Foreseeing from small pieces where a 2-RDM bound needs help: 10 electrons in 8 orbitals of Ni(CN)₂

Ni(CN)₂, linear at the metal. It lies along z. Bond lengths in Å: Ni–C2 1.84; C2–N3 1.17. We keep 10 electrons in 8 localized RHF/def2-SVP orbitals, and freeze the other 44. Filled in the mean field: 1 = dxz(Ni), 2 = σ(Ni–C2), 3 = sp(N3), 4 = πx(C2–N3), 5 = πy(C2–N3). Empty: 6 = sd(Ni), 7 = πx*(C2–N3), 8 = πy*(C2–N3).

H = Σ h_pq E_pq + ½ Σ (pq|rs)(E_pq E_rs − δ_qr E_ps), where E_pq = a_p†a_q + b_p†b_q, and a and b annihilate up and down electrons. Our bounds are for this finite model, defined by these rounded integrals, with h_pq = h_qp, (pq|rs) = (qp|rs) = (rs|pq) and all others zero. Repulsion integrals under 3 were replaced by their mean field. All energies are in millihartree.
h11 = −3776, h22 = −4102, h33 = −4014, h44 = −3998, h55 = −3996, h66 = −3156, h77 = −3786, h88 = −3788, h14 = −14, h17 = −26, h23 = 27, h26 = 196, h36 = 25, h47 = 104, h58 = 106
(11|11) = 1015, (11|22) = 400, (11|33) = 158, (11|44) = 218, (11|55) = 217, (11|66) = 690, (11|77) = 238, (11|88) = 237, (22|22) = 630, (22|33) = 252, (22|44) = 383, (22|55) = 383, (22|66) = 343, (22|77) = 432, (22|88) = 432, (33|33) = 762, (33|44) = 472, (33|55) = 472, (33|66) = 153, (33|77) = 500, (33|88) = 500, (44|44) = 514, (44|55) = 472, (44|66) = 204, (44|77) = 519, (44|88) = 482, (55|55) = 514, (55|66) = 204, (55|77) = 482, (55|88) = 519, (66|66) = 550, (66|77) = 219, (66|88) = 219, (77|77) = 555, (77|88) = 511, (88|88) = 555
(12|12) = 7, (16|16) = 17, (17|17) = 5, (24|24) = 24, (25|25) = 24, (26|26) = 14, (27|27) = 45, (28|28) = 45, (34|34) = 38, (35|35) = 38, (37|37) = 56, (38|38) = 56, (45|45) = 21, (47|47) = 152, (48|48) = 15, (57|57) = 15, (58|58) = 152, (78|78) = 22
(11|14) = −14, (11|17) = −53, (11|23) = 8, (11|26) = −77, (11|36) = −10, (11|47) = 52, (11|58) = 51, (22|14) = 10, (22|17) = 8, (22|23) = 6, (22|26) = −29, (22|36) = −3, (22|47) = 115, (22|58) = 115, (33|14) = −5, (33|17) = 14, (33|23) = −7, (33|47) = −171, (33|58) = −171, (44|17) = 14, (44|23) = −5, (44|26) = −4, (44|47) = −39, (44|58) = −34, (55|17) = 13, (55|23) = −5, (55|26) = −4, (55|47) = −34, (55|58) = −39, (66|14) = −7, (66|17) = −31, (66|23) = 6, (66|26) = −49, (66|36) = −6, (66|47) = 43, (66|58) = 43, (77|17) = 15, (77|23) = −5, (77|26) = −8, (77|47) = −28, (77|58) = −26, (88|17) = 13, (88|23) = −5, (88|26) = −8, (88|47) = −26, (88|58) = −28
(12|16) = −3, (12|24) = 7, (12|27) = 9, (14|47) = 7, (14|58) = 6, (17|26) = 5, (23|47) = 3, (23|58) = 3, (24|27) = 31, (24|34) = −3, (25|28) = 31, (25|35) = −3, (26|47) = −6, (26|58) = −6, (27|34) = 3, (27|37) = −12, (28|35) = 3, (28|38) = −12, (34|37) = −43, (35|38) = −43, (45|78) = 19, (47|58) = 122, (48|57) = 15

We want to raise a lower bound on the energy E of the lowest singlet. In a large molecule, trying every condition would be too slow. Can small pieces of it, as in the method of increments, tell us which to add? The variational 2-RDM (two-electron reduced density matrix) lower bound, or bootstrap, is a semidefinite program. Its unknowns are the one- and two-body moments (expectation values), and it minimizes ⟨H⟩ under conditions that the true state meets. The moments that it finds, the minimizer, need not be those of any state. They can be taken real, and averaged over spin rotations and the changes of orbitals' signs that leave H unchanged. We start with the sum rules ⟨N⟩ = 10, ⟨E_pq N⟩ = 10⟨E_pq⟩ and ⟨S²⟩ = 0, and with ⟨O†O⟩ ≥ 0 for every O that removes two electrons (the P condition), adds two (Q) or moves one (G). At each step we try several further conditions, and keep the cheapest that gains at least three quarters as much as the best.

For orbital 1, say, α1 = a1†a1, β1 = b1†b1, α1′ = 1 − α1, n1 = E11, m1 = 2 − n1, S1 is its spin, and z1, s1 and d1 project on zero, single and double occupation. A configuration lists the number of electrons in each orbital. The upper bound comes from a truncated configuration-interaction (CI) trial state, here multireference CISD (up to two electrons moved from 22222000 or 22211011), at −23019.595. Its main configurations, with their weights rounded down, are 22222000 93.1%, 22211011 2.4%, 22202020 1.7%, 22220002 1.7%, 22200022 0.17%, 22022020 0.14%. We build several such states with the help of full CI, which is affordable here, and pick one with a small error. Full CI also guides the search, by showing how much is left to gain. Numbers are computed in floating point unless they are called proved. Proved bounds are rounded outwards. Unproved energies and gains can be off by 1 in their last digit, as we round them so that they add up. Working uses the printed numbers, an expectation value given without working uses the unrounded moments, and a 0 may be a small number rounded.

We group each empty orbital with the filled one with which it has the largest exchange integral (pq|pq), which gives {1,6}, {2}, {3}, {4,7} and {5,8}. A piece is a few of these groups, with the other orbitals frozen at their mean-field occupations. P, Q and G are exact for two electrons or two holes, so the error starts with pairs of groups. We compare them with the lowest singlet of each such piece that has two to four empty orbitals.
piece | filled orbitals | largest integral that excites both | gap
{1,4,6,7} | dxz(Ni) and πx(C2–N3) | none | 0.058
{1,5,6,8} | dxz(Ni) and πy(C2–N3) | none | 0.036
{4,5,7,8} | πx(C2–N3) and πy(C2–N3) | (47|58) = 122 | 2.635
If these errors simply added, the whole bound's would be 2.729.

Step 1. P, Q and G give −23030.357, which leaves a gap of 10.762. We show a few of the moments, rounded, in units of 10⁻⁴. We mostly pick ones that differ a lot from the trial state's, or that a test below depends on.
moment | meaning | trial state | minimizer
n6 | electrons in sd(Ni) | 34 | 814
z1 | dxz(Ni) empty | 14 | 40
z2 | σ(Ni–C2) empty | 16 | 80
m1n6 | holes in dxz(Ni) times electrons in sd(Ni) | 59 | 537
S2·S6 | spin correlation of σ(Ni–C2) and sd(Ni) | −2 | −57
S4·S6 | spin correlation of πx(C2–N3) and sd(Ni) | 0 | −221
E74E85 | electrons from πx(C2–N3) to πx*(C2–N3) and from πy(C2–N3) to πy*(C2–N3) | −2957 | −3220
Against the trial state, the minimizer changes the terms of H that move no electrons by +15.15. Among the others, it saves most on moving two electrons from πx(C2–N3) and πy(C2–N3) to πx*(C2–N3) and πy*(C2–N3) (−6.76), then a pair from σ(Ni–C2) to πy*(C2–N3) (−3.26), then a pair from sp(N3) to πx*(C2–N3) (−2.99).
With K = n6 + n7 + n8 electrons excited, ⟨K(K − 1)⟩/⟨K⟩ would be 1 for double excitations alone. It is 1.11 in the trial state and 2.45 in the minimizer, whose excitations come in larger bunches.

To find the numbered tests, we scan thousands of simple inequalities at the minimizer, and pick a few that it breaks, favouring short ones with a large estimated gain.

(1) X = n6 − m1, the electrons in dxz(Ni) and sd(Ni) less 2, takes integer values, so X² ≥ X.
⟨X⟩ = ⟨n6 − m1⟩ = 814 − 270 = 544
⟨X²⟩ = ⟨m1 + n6 + 2 z1 + 2 d6 − 2 m1n6⟩ = 270 + 814 + 2(40) + 2(43) − 2(537) = 176
⟨½X(X − 1)⟩ = ½(176) − ½(544) = −184, which is impossible. The trial state gives 1.7.

(2) The spin of σ(Ni–C2) can't pair fully with dxz(Ni) and sd(Ni) at once. They have spin j ≤ 1, and its product with a spin ½ is at least −(j + 1)/2. So S2·(S1 + S6) ≥ −s2.
⟨s2 + S1·S2 + S2·S6⟩ = 18 + (−15) + (−57) = −54, which is impossible. The trial state gives 3.8.

Erdahl's T1 condition is ⟨O†O + OO†⟩ ≥ 0 for any sum O of products of three annihilators. The three-body terms cancel. T2 is like T1, but for products of a creator followed by two annihilators. Braces limit O to some orbitals. Doublet or quartet limits O to that spin. We can ask that a few orbitals have a positive reduced density matrix, with only the electron numbers and spins that the other orbitals can complete. Its higher moments are new unknowns, shared with any other condition on those orbitals.
A condition's cost is its number of Lagrange multipliers: one for an equation or inequality, and r(r + 1)/2 for each spin block with r rows, which makes 6304 for P, Q and G. Its gain is the rise in the bound when we add it and solve again. Its gain in its piece is defined in the same way, for the piece made of its own orbitals, with the conditions kept so far that lie there.
condition | cost | gain in its piece | gain
T1 on {1,4,6,7} | 220 | 0.053 | 0.875
T1 on {1,5,6,8} | 220 | 0.020 | 0.902
T1 on {4,5,7,8} | 220 | 0.733 | 2.016
quartet T2 on {1,5,6,8} | 300 | 0.020 | 0.754
density matrix of {1,4,6,7} | 902 | 0.058 | 3.292
density matrix of {4,5,7,8} | 902 | 2.635 | 5.462
We keep the density matrix of {4,5,7,8}, and the gap falls to 5.300.

Step 2.
moment | meaning | trial state | minimizer
n6 | electrons in sd(Ni) | 34 | 306
z2 | σ(Ni–C2) empty | 16 | 45
z3 | sp(N3) empty | 32 | 55
n6n8 | electrons in sd(Ni) times electrons in πy*(C2–N3) | 2 | 471
E74E85 | electrons from πx(C2–N3) to πx*(C2–N3) and from πy(C2–N3) to πy*(C2–N3) | −2957 | −3129
⟨K(K − 1)⟩/⟨K⟩ is 1.95, against 1.11 in the trial state.

The negative eigenvalues of the whole T1 matrix, over spin orbitals, add up to −1865 in those units, with most weight on products of the orbitals 178 (20%), 278 (10%), 456 (8%) and 188 (6%). Those of T2 add up to −12534, led by 6†78 (4%), 8†56 (3%), 5†18 (3%) and 7†56 (3%).

(3) The spin of sp(N3) can't pair fully with dxz(Ni) and sd(Ni) at once. They have spin j ≤ 1. So S3·(S1 + S6) ≥ −s3.
⟨s3 + S1·S3 + S3·S6⟩ = 28 + (−22) + (−33) = −27, which is impossible. The trial state gives 3.2.

(4) The spin of sd(Ni) can couple to σ(Ni–C2) only while that holds one electron, and S2·S6 is −¾ in a singlet and ¼ in a triplet. So S2·S6 ≥ −¾ s2.
⟨¾ s2 + S2·S6⟩ = ¾(17) + (−37) = −24.25, which is impossible. The trial state gives 2.4.

T2′ extends T2 by letting each of its two squares add its own single annihilators, on any of the same orbitals, to O.
condition | cost | gain in its piece | gain
T1 on {1,4,6,7} | 220 | 0.053 | 0.033
T1 on {4,5,7,8} | 220 | 0.000 | 0.000
T1 on {3,4,5,7,8} | 875 | 0.107 | 0.128
density matrix of {1,4,6,7} | 902 | 0.058 | 0.756
density matrix of {1,5,6,8} | 902 | 0.036 | 0.613
quartet T2 on {3,4,5,7,8} | 1275 | 0.000 | 0.078
T2′ on {1,4,6,7} | 2928 | 0.058 | 0.105
T2′ on {1,5,6,8} | 2928 | 0.036 | 0.057
The last addition has cut the gain of T1 on {1,4,6,7} from 0.875 to 0.033. We keep the density matrix of {1,4,6,7}, and the gap falls to 4.544.

Step 3.
moment | meaning | trial state | minimizer
n6 | electrons in sd(Ni) | 34 | 204
z2 | σ(Ni–C2) empty | 16 | 47
n6n8 | electrons in sd(Ni) times electrons in πy*(C2–N3) | 2 | 386
S2·S7 | spin correlation of σ(Ni–C2) and πx*(C2–N3) | 0 | 10
E74E85 | electrons from πx(C2–N3) to πx*(C2–N3) and from πy(C2–N3) to πy*(C2–N3) | −2957 | −3118
⟨K(K − 1)⟩/⟨K⟩ is 1.78, against 1.11 in the trial state.

(5) W = S2·S6 − 2 S2·S7 vanishes unless σ(Ni–C2) has an unpaired electron. If only orbital 6 has one too, W ≥ −¾, and if only 7 has, W ≥ −½. If both have, W is −¼ in the quartet and ¼ ± ½√7 in the doublets. So, rounding down, W ≥ −(9/8) s2.
⟨(9/8) s2 + S2·S6 − 2 S2·S7⟩ = (9/8)(11) + (−12) − 2(10) ≈ −19.6, which is impossible. The trial state gives 4.5.

From here on, if no candidate gains much, we also try T2′ on one or two pieces of three groups, which we pick by an estimate on the whole molecule.
condition | cost | gain in its piece | gain
quartet T2 on {1,4,6,7} | 300 | 0.000 | 0.000
quartet T2 on {4,5,7,8} | 300 | 0.000 | 0.000
T1 on {2,4,5,7,8} | 875 | 0.065 | 0.177
T1 on {3,4,5,7,8} | 875 | 0.107 | 0.076
density matrix of {1,5,6,8} | 902 | 0.036 | 0.281
T2′ on {1,2,4,6,7} | 10455 | 0.255 | 0.592
T2′ on {2,4,5,7,8} | 10455 | 0.102 | 0.512
We keep T2′ on {1,2,4,6,7}, and the gap falls to 3.952.

Step 4.
moment | meaning | trial state | minimizer
n6 | electrons in sd(Ni) | 34 | 164
n6n7 | electrons in sd(Ni) times electrons in πx*(C2–N3) | 4 | 161
n6n8 | electrons in sd(Ni) times electrons in πy*(C2–N3) | 2 | 296
E74 | an electron from πx(C2–N3) to πx*(C2–N3) | 25 | 23
E74E85 | electrons from πx(C2–N3) to πx*(C2–N3) and from πy(C2–N3) to πy*(C2–N3) | −2957 | −3109
Against the trial state, the minimizer changes the terms of H that move no electrons by +8.15. Among the others, it saves most on moving two electrons from πx(C2–N3) and πy(C2–N3) to πx*(C2–N3) and πy*(C2–N3) (−3.47), then an electron from πx(C2–N3) to πx*(C2–N3) (−1.50), then an electron from πy(C2–N3) to πy*(C2–N3) (−1.48).
⟨K(K − 1)⟩/⟨K⟩ is 1.59, against 1.11 in the trial state.

The negative eigenvalues of T1 add up to −678, led by 278 (13%), 378 (13%), 556 (7%) and 356 (5%). Those of T2 add up to −5472, led by 8†56 (6%), 6†78 (5%), 8†36 (3%) and 6†88 (2%).

(6) X = α1′ + β7 + β8 − β4′ − α6 takes integer values, so X(X − 1) ≥ 0.
⟨½X(X − 1)⟩ = ⟨β4′ + α6 − α1′β4′ − α1′α6 + α1′β7 + α1′β8 + β4′α6 − β4′β7 − β4′β8 − α6β7 − α6β8 + β7β8⟩ = 337 + 82 − 8 − 40 + 11 + 25 + 22 − 324 − 65 − 39 − 74 + 52 = −21, which is impossible. The trial state gives 2.8.

condition | cost | gain in its piece | gain
T1 on {4,5,7,8} | 220 | 0.000 | 0.000
T1 on {1,3,5,6,8} | 875 | 0.085 | 0.017
density matrix of {1,5,6,8} | 902 | 0.036 | 0.208
quartet T2 on {1,2,4,6,7} | 1275 | 0.000 | 0.000
T2′ on {1,4,6,7} | 2928 | 0.000 | 0.000
T2′ on {2,4,5,7,8} | 10455 | 0.102 | 0.316
T2′ on {3,4,5,7,8} | 10455 | 0.173 | 0.591
We keep T2′ on {3,4,5,7,8}, and the gap falls to 3.361.

Step 5.
moment | meaning | trial state | minimizer
n6 | electrons in sd(Ni) | 34 | 149
m3n6 | holes in sp(N3) times electrons in sd(Ni) | 0 | 139
n6n8 | electrons in sd(Ni) times electrons in πy*(C2–N3) | 2 | 266
E82² | a pair from σ(Ni–C2) to πy*(C2–N3) | −504 | −800
E74E85 | electrons from πx(C2–N3) to πx*(C2–N3) and from πy(C2–N3) to πy*(C2–N3) | −2957 | −3075
⟨K(K − 1)⟩/⟨K⟩ is 1.58, against 1.11 in the trial state.

(7) This tests the amplitude for moving a pair from sp(N3) to πy*(C2–N3) with the T2 operators u = a8†a3a6, v = b3†a6b8 and w = b6†a3b8, writing (u,v) for ⟨u†v + vu†⟩.
(u,u) = ⟨α3α6α8′ + α3′α6′α8⟩ = ⟨α6 − α3′α6 + α3′α8 − α6α8⟩ = 75 − 38 + 25 − 65 = −3, which is already impossible
(v,v) = ⟨β3′α6β8 + β3α6′β8′⟩ = ⟨1 − β3′ − α6 − β8 + β3′α6 + β3′β8 + α6β8⟩ = 10000 − 50 − 75 − 359 + 31 + 25 + 68 = 9640
(w,w) = ⟨α3β6′β8 + α3′β6β8′⟩ = ⟨β8 + α3′β6 − α3′β8 − β6β8⟩ = 359 + 31 − 25 − 65 = 300
(u,v) = ⟨−a8†b8†b3a3⟩ = 425
(u,w) = ⟨a8†b8†b6a6⟩ = −22
(v,w) = ⟨−a6†b6†b3a3⟩ = 19
For O = 20u − v + w, (O,O) = 400(−3) + 9640 + 300 − 40(425) + 40(−22) − 2(19) = −9178, which is impossible. The trial state gives 8761.

condition | cost | gain in its piece | gain
T1 on {1,4,6,7} | 220 | 0.000 | 0.000
T1 on {4,5,7,8} | 220 | 0.000 | 0.000
quartet T2 on {1,5,6,8} | 300 | 0.020 | 0.013
T1 on {1,2,4,6,7} | 875 | 0.000 | 0.000
T1 on {1,2,5,6,8} | 875 | 0.415 | 0.002
T1 on {1,3,4,6,7} | 875 | 0.000 | 0.000
T1 on {3,4,5,7,8} | 875 | 0.000 | 0.000
T2′ on {2,4,5,7,8} | 10455 | 0.102 | 0.184
T2′ on {1,4,5,6,7,8} | 30201 | 0.177 | 0.305
We keep T2′ on {1,4,5,6,7,8}, and the gap falls to 3.056.

At three of the five steps, a condition with the largest gain in its piece also gained most in the whole. These five additions cost 52915. Leaving out each addition in turn would lose 0.333, 0.108, 0.378, 0.246 and 0.305. For comparison, P, Q and G would leave 5.243 with all of T1 at a cost of 15792, or 1.153 with all of T2′ at a cost of 164856.

For the conditions that we kept, the Lagrange multipliers write H as a constant plus terms with nonnegative expectation values (a sum-of-squares certificate, too long to print). Rounding them and the trial state, checking in exact arithmetic and rounding the result outwards proves −23022.652 ≤ E ≤ −23019.595.
Evaluating the certificate in the trial state shows where the remaining gap is, rounded so as to add up: 0.463 in P, 0.419 in Q, 1.226 in G, 0.103 in the density matrix of {4,5,7,8}, 0.034 in the density matrix of {1,4,6,7}, 0.377 in T2′ on {1,2,4,6,7}, 0.256 in T2′ on {3,4,5,7,8} and 0.178 in T2′ on {1,4,5,6,7,8}. Full CI gives −23019.887, so 0.292 of the gap is the trial state's own error.